Bazley's bounds for two particles on a sphere around a magnetic monopole, with van der Waals repulsion

Two charged particles on a sphere that is pierced evenly by two flux quanta have H = ½(π₁² + π₂²) + V, with V = 10/r⁶ along the chord r, for unit radius. The π are kinetic momenta, every Landau level is kept, and there is no Zeeman term. E is the lowest level with total angular momentum 0, whose states are spatially symmetric.

Bounds are rounded outwards (lower ones down, upper ones up). Gaps come from the printed numbers.

Write the state as f(r) times the free state in the lowest Landau level. On f, H = 1 + K + V, and means ⟨…⟩ have the weight r⁵ on [0, 2]. Here Krᵏ = ¼k(k + 6) rᵏ − k(k + 4) rᵏ⁻², so Kr² = −12 + 4r². ⟨Krᵏ⟩ = 0 gives ⟨r²⟩ = 3, ⟨r⁴⟩ = 48/5, ⟨r⁶⟩ = 32, ⟨r⁸⟩ = 768/7 and ⟨r¹⁰⟩ = 384.

K has eigenfunctions f₀ = 1 and f₁ = 1 − (1/3)r², at 0 and 4, and ⟨f₁²⟩ = ⟨1 − (2/3)r² + (1/9)r⁴⟩ = 1 − 2 + 16/15 = 1/15. If P projects on the first n, Schwarz's inequality gives Bazley's V ≥ P(PV⁻¹P)⁻¹P. K plus this smaller operator is an n × n matrix with all other levels untouched, so its levels are lower bounds. V⁻¹ = r⁶/10 needs
⟨f₀|r⁶|f₀⟩ = ⟨r⁶⟩ = 32
⟨f₀|r⁶|f₁⟩ = ⟨r⁶ − (1/3)r⁸⟩ = 32 − 256/7 = −32/7
⟨f₁|r⁶|f₁⟩ = ⟨r⁶ − (2/3)r⁸ + (1/9)r¹⁰⟩ = 32 − 512/7 + 128/3 = 32/21.
Normalized, V⁻¹ ≈ [[3.200, −1.771], [−1.771, 2.286]], which is inverted before rounding.
n = 1 gives the level 10/32 ≈ 0.313 < 4, so E − 1 ≥ 0.312.
For n = 2, inverting and adding K gives [[0.547, 0.424], [0.424, 4.766]], with lowest eigenvalue 2.6565 − √(2.1095² + 0.424²) ≈ 0.505 < 10, so E − 1 ≥ 0.504.

Against the weight's r⁵, ⟨r⁻⁶⟩ diverges, so first-order theory gives no upper bound. Here are the bounds on E − 1, with gaps relative to V's shift of this level, about 0.593.
n | lower | below the final upper bound
1 | 0.312 | 47%
2 | 0.504 | 15%
4 | 0.5909 | 0.41%
8 | 0.59312 | 0.039%
16 | 0.59334878 | 7.1×10⁻⁵%
32 | 0.5933491994 | 2.0×10⁻⁷%
Inner projections and Rayleigh–Ritz on 24 powers of r, odd ones included and the trial ones starting at r (0.26 s), give 0.5933491990 ≤ E − 1 ≤ 0.5933492006. Altogether 1.5933491994 ≤ E ≤ 1.5933492006.